Sturmian bounds for Li₂H₃⁸⁺ as a piece of the body-centred cubic lattice

Nuclei 1–5, of charges 1, 3, 1, 3, 1, are fixed at (0,0,1), (1,1,0), (2,0,1), (3,1,0) and (4,2,1), in units of 0.8/√3. An electron in ℝ³, at distances r₁, …, r₅ from them, has H = −½Δ − 1/r₁ − 3/r₂ − 1/r₃ − 3/r₄ − 1/r₅ in atomic units. We enclose its ground energy E.

Bounds are rounded outwards (lower ones down, upper ones up), and the ratios Mv/v up for E's lower bound and down for its upper one. Gaps and percentages of −E come from the printed bounds.

The point group is C₁, and no two sites are equivalent. The table gives the distances Rᵢⱼ, the potential of the other charges Zⱼ, and ⟨H⟩ (rounded up) in each nucleus's own 1s orbital. Distances, overlaps and matrices are shown rounded, but used unrounded.
site | to 1 | to 2 | to 3 | to 4 | to 5 | Σ Zⱼ/Rᵢⱼ | 1s energy
1 | 0 | 0.8 | 0.924 | 1.53 | 2.07 | 7.28 | −5.82
2 | 0.8 | 0 | 0.8 | 0.924 | 1.53 | 6.40 | −10.7
3 | 0.924 | 0.8 | 0 | 0.8 | 1.31 | 9.35 | −6.66
4 | 1.53 | 0.924 | 0.8 | 0 | 0.8 | 6.40 | −10.7
5 | 2.07 | 1.53 | 1.31 | 0.8 | 0 | 6.96 | −5.71
Site 2 gives E ≤ −10.7, and merging all 9 units of charge gives E ≥ −40.5.

In the inner product of −½Δ + k²/2, k/rᵢ = Σₙ Pᵢₙ/n, where Pᵢₙ projects on the n² Sturmians of shell n about site i (hydrogen orbitals, all with exponent k). So H ≥ −k²/2 exactly when K = Σ ZᵢPᵢₙ/n is at most k (Birman–Schwinger). Past shell N, replacing 1/n by 1/(N+1) raises K and gives a lower bound on E, while replacing it by 0 gives an upper bound. As Σₙ Pᵢₙ = 1, either leaves a finite matrix.

For N = 1, K ≤ 4.5 + ½Σ ZᵢPᵢ₁, and that sum's nonzero eigenvalues are those of Mᵢⱼ = S(Rᵢⱼ)Zⱼ, with the overlap S(R) = (1+kR)e^(−kR). For a positive v, the top one lies between the least and greatest (Mv)ᵢ/vᵢ (Collatz–Wielandt). At k = 6.1, S(0.8) = 0.045, S(0.924) = 0.024, S(1.31) = 0.0031, S(1.53) = 0.00090 and the rest are under 0.0005. Here are M and a v:
M | 1 | 2 | 3 | 4 | 5 | v | Mv/v
1 | 1 | 0.134 | 0.024 | 0.003 | <0.001 | 1 | 1.161
2 | 0.045 | 3 | 0.045 | 0.071 | 0.001 | 1 | 3.162
3 | 0.024 | 0.134 | 1 | 0.134 | 0.003 | 1 | 1.295
4 | 0.001 | 0.071 | 0.045 | 3 | 0.045 | 1 | 3.162
5 | <0.001 | 0.003 | 0.003 | 0.134 | 1 | 1 | 1.140
So K ≤ 4.5 + 3.162/2 ≤ 6.1, and E ≥ −18.605.
For the upper bound, K ≥ Σ ZᵢPᵢ₁. At k = 3.6, S(0.8) = 0.218, S(0.924) = 0.156, S(1.31) = 0.052, S(1.53) = 0.026 and S(2.07) = 0.0050. Here are M and a v:
M | 1 | 2 | 3 | 4 | 5 | v | Mv/v
1 | 1 | 0.653 | 0.156 | 0.079 | 0.005 | 1 | 4.244
2 | 0.218 | 3 | 0.218 | 0.467 | 0.026 | 4 | 3.636
3 | 0.156 | 0.653 | 1 | 0.653 | 0.052 | 2 | 3.717
4 | 0.026 | 0.467 | 0.218 | 3 | 0.218 | 4 | 3.636
5 | 0.005 | 0.079 | 0.052 | 0.653 | 1 | 1 | 4.036
So K reaches 3.636 ≥ 3.6, and E ≤ −6.48.

More shells, with k tuned, give these bounds in interval arithmetic.
N | functions | tail 9/(N+1) | lower | upper | gap/(−E) | time
1 | 5 | 9/2 | −18.3 | −6.6 | 100% | 20 ms
2 | 25 | 3 | −13.5 | −8.8 | 40% | 20 ms
3 | 70 | 9/4 | −12.4 | −10.5 | 16% | 20 ms
4 | 150 | 9/5 | −12.03 | −11.28 | 6.4% | 30 ms
6 | 455 | 9/7 | −11.86 | −11.62 | 2.0% | 0.1 s
8 | 1020 | 1 | −11.81 | −11.70 | 0.94% | 0.9 s
10 | 1925 | 9/11 | −11.791 | −11.730 | 0.52% | 3.6 s
From N = 6 to 10 the gap falls like N^−2.7. The upper bound passes site 2's −10.7 by N = 4. An uncertified Ritz calculation in 269 Gaussians gives −11.768.

A cut only misprices the weight beyond it. Here, uncertified, are the N = 10 trial state's weights ⟨Pᵢₙ⟩ in percent, the Gaussians' ⟨1/rᵢ⟩ = −∂E/∂Zᵢ, and the same derivative of the N = 2 lower bound.
site | n=1 | 2 | 3 | 4 | 5 | 6 | n>6 | ⟨1/rᵢ⟩ | at N=2
1 | 1.9 | 12.0 | 29.0 | 27.2 | 12.8 | 5.7 | 11.4 | 0.964 | 1.55
2 | 43.4 | 24.4 | 17.5 | 8.0 | 2.3 | 1.4 | 3.0 | 2.16 | 3.03
3 | 11.1 | 35.6 | 35.5 | 7.7 | 3.6 | 1.8 | 4.7 | 1.46 | 1.72
4 | 42.5 | 24.2 | 18.0 | 8.5 | 2.4 | 1.4 | 3.0 | 2.14 | 3.01
5 | 1.5 | 10.1 | 27.0 | 28.7 | 14.8 | 6.3 | 11.6 | 0.926 | 1.54
So ⟨−½Δ⟩ ≈ −11.77 + 0.964 + 3×2.16 + 1.46 + 3×2.14 + 0.926 ≈ 4.5. Cutting only some sites from 6 shells to 2 drops the lower bound from −11.86 to −12.20 for {4} (2.9% of −E), −12.19 for {2} (2.8%), −12.16 for {5} (2.6%), −12.14 for {1} (2.4%) and −11.97 for {3} (0.94%).

Taking one nucleus away, with the others fixed, releases its repulsion less the rise in E:
removed | N | new E | repulsion lost | net energy released
1 | 8 | [−10.885, −10.800] | [7.275, 7.276] | [6.28, 6.44]
2 | 8 | [−7.708, −7.619] | [19.201, 19.202] | [15.02, 15.18]
3 | 11 | [−10.391, −10.342] | [9.347, 9.348] | [7.89, 8.01]
4 | 8 | [−7.745, −7.659] | [19.201, 19.202] | [15.06, 15.22]
5 | 10 | [−10.903, −10.855] | [6.957, 6.958] | [6.02, 6.14]
These bounds don't decide whether losing 2 or 4 releases most.